A particle in a floor plan of 14 rectangles

· A B · ·
C D E F ·
· G H I J
K L M N ·

The columns are 2, 3, 4, 1 and 2 wide, and the rows, from the top, 1, 2, 1 and 2 high. Bound the lowest eigenvalue λ of the continuum −∇² in the lettered region, with ψ = 0 on its walls. Where is the coarse lower bound's slack?

Bounds are rounded outwards (lower ones down, upper ones up). Gaps come from the printed bounds.

Enlarging the region lowers λ, so the enclosing 12×6 box gives λ ≥ π²(1/144 + 1/36) ≥ 0.3426. Rounding it into a disc of the same area 57 also lowers it (Faber–Krahn), so λ ≥ 2.4048²π/57 ≥ 0.3187. Along a wall-to-wall chord of length ℓ, the kinetic energy is at least π²/ℓ² per unit probability. Summed over the axis-parallel chords through a point, 1/ℓ² is 1/100 + 1/36 = 17/450 in D, E, G, H, L and M; 1/49 + 1/36 = 85/1764 in A and B; 1/100 + 1/25 = 1/20 in F, I and N; 1/100 + 1/4 = 13/50 in C and K; 1/100 + 1 = 101/100 in J. So λ ≥ 17π²/450 ≥ 0.3728.

The inscribed 7×6 rectangle ABDEGHLM gives λ ≤ 85π²/1764 ≤ 0.4756. A better trial state mixes the normalized ground states of two rectangles, each extended by zero: u₁ on ABDEGHLM (7×6, level 0.4756) and u₂ on DEFGHILMN (8×5, level 0.5490). Where they overlap, (∫uᵢuⱼ, ∫∇uᵢ·∇uⱼ) is (0.924, 0.397) for u₁u₂. These are rounded to the safe side, and ψ = 5u₁ + 2u₂ has ∫ψ² ≥ 47.48 and ∫|∇ψ|² ≤ 22.026, so λ ≤ 0.4640.

Hersch's method gives each shared edge its own number p, and adds p∫ψ² over that edge to the energy on one side and −p∫ψ² on the other, which changes nothing in total. Each rectangle then separates into intervals with these Robin coefficients at their ends (∞ at walls), and λ is at least the lowest rectangle's level. The table gives each interval's two coefficients and its ground state, with rounded constants and coordinates measured within the rectangle, and adds up the exact levels, each rounded down.

rectangle | x ends: ground state | y ends: ground state | level ≥
A | (∞, −0.131): sin(0.424x) | (−0.92, ∞): sin(0.486(1−y)) | 0.1794 + 0.2361 = 0.4155
B | (0.131, ∞): sin(0.462(4−x)) | (−0.932, ∞): sin(0.449(1−y)) | 0.2132 + 0.2012 = 0.4144
C | (∞, −1.442): sinh(1.43x) | (∞, ∞): sin(πy/2) | −2.0526 + 2.4674 = 0.4148
D | (1.442, −0.123): sin(0.330x + 0.22) | (0.042, 0.92): sin(0.553(2−y) + 0.54) | 0.1086 + 0.3055 = 0.4141
E | (0.123, 1.018): sin(0.381(4−x) + 0.36) | (−0.014, 0.932): sin(0.518(2−y) + 0.51) | 0.1452 + 0.2685 = 0.4137
F | (−1.018, ∞): sinh(0.233(1−x)) | (−0.138, ∞): sin(0.686(2−y)) | −0.0542 + 0.4708 = 0.4166
G | (∞, −0.088): sin(0.461x) | (0.271, −0.042): cos(0.449y − 0.54) | 0.2122 + 0.2019 = 0.4141
H | (0.088, 0.816): sin(0.352(4−x) + 0.41) | (0.303, 0.014): cos(0.539y − 0.51) | 0.1239 + 0.2899 = 0.4138
I | (−0.816, 3.075): sinh(0.379(1−x) + 0.12) | (0.473, 0.138): cos(0.747y − 0.56) | −0.1434 + 0.5581 = 0.4147
J | (−3.075, ∞): sinh(3.07(2−x)) | (∞, ∞): sin(πy) | −9.4555 + 9.8696 = 0.4141
K | (∞, −1.442): sinh(1.43x) | (∞, ∞): sin(πy/2) | −2.0526 + 2.4674 = 0.4148
L | (1.442, −0.134): sin(0.318x + 0.22) | (∞, −0.271): sin(0.560y) | 0.1013 + 0.3136 = 0.4149
M | (0.134, 0.872): sin(0.376(4−x) + 0.41) | (∞, −0.303): sin(0.523y) | 0.1416 + 0.2732 = 0.4148
N | (−0.872, ∞): sin(0.612(1−x)) | (∞, −0.473): sin(0.200y) | 0.3743 + 0.0400 = 0.4143

Hence λ ≥ 0.4137, set by E. Subdividing tightens this. Each row below uses the optimal p on its grid for the lower bound, and Rayleigh–Ritz with piecewise biquadratic functions for the upper one. Graded parts grow as 1:3:5:… from both ends.

parts per side | numbers p | functions | lower | upper | gap/upper | time
1 | 18 | 37 | 0.4142 | 0.4269 | 3.0% | 8 ms
2 equal | 92 | 185 | 0.4169 | 0.4244 | 1.8% | 20 ms
4 equal | 408 | 817 | 0.4197 | 0.4235 | 0.90% | 40 ms
8 equal | 1712 | 3425 | 0.4214 | 0.4232 | 0.43% | 0.1 s
8 graded | 1712 | 3425 | 0.42223 | 0.42300 | 0.18% | 0.1 s
16 graded | 7008 | 14017 | 0.42273 | 0.42296 | 0.054% | 0.8 s

The certificate's 0.4137 closes 82% of the gap between the chords' 0.3728 and the upper bound 0.42296.

With undivided rectangles, the best p makes all 14 levels equal, and their Lagrange multipliers act as probabilities. On the best trial state the 14 inequalities have a total slack of 0.42296 − 0.4142 ≈ 0.0088. The shares, uncertified, are:

rectangle | multiplier | trial probability | slack
E | 31.2% | 31.7% | 19.1%
H | 20.7% | 21.2% | 1.4%
D | 15.2% | 14.5% | 32.6%
M | 13.4% | 13.8% | 0.2%
G | 9.2% | 9.0% | 5.2%
L | 6.1% | 5.9% | 17.1%
B | 1.8% | 1.8% | 5.1%
A | 0.9% | 0.9% | 1.7%
F | 0.4% | 0.4% | 4.0%
I | 0.5% | 0.4% | 7.4%
N | 0.3% | 0.3% | 0.6%
C | 0.2% | 0.1% | 2.9%
K | 0.1% | <0.1% | 2.0%
J | <0.1% | <0.1% | 0.7%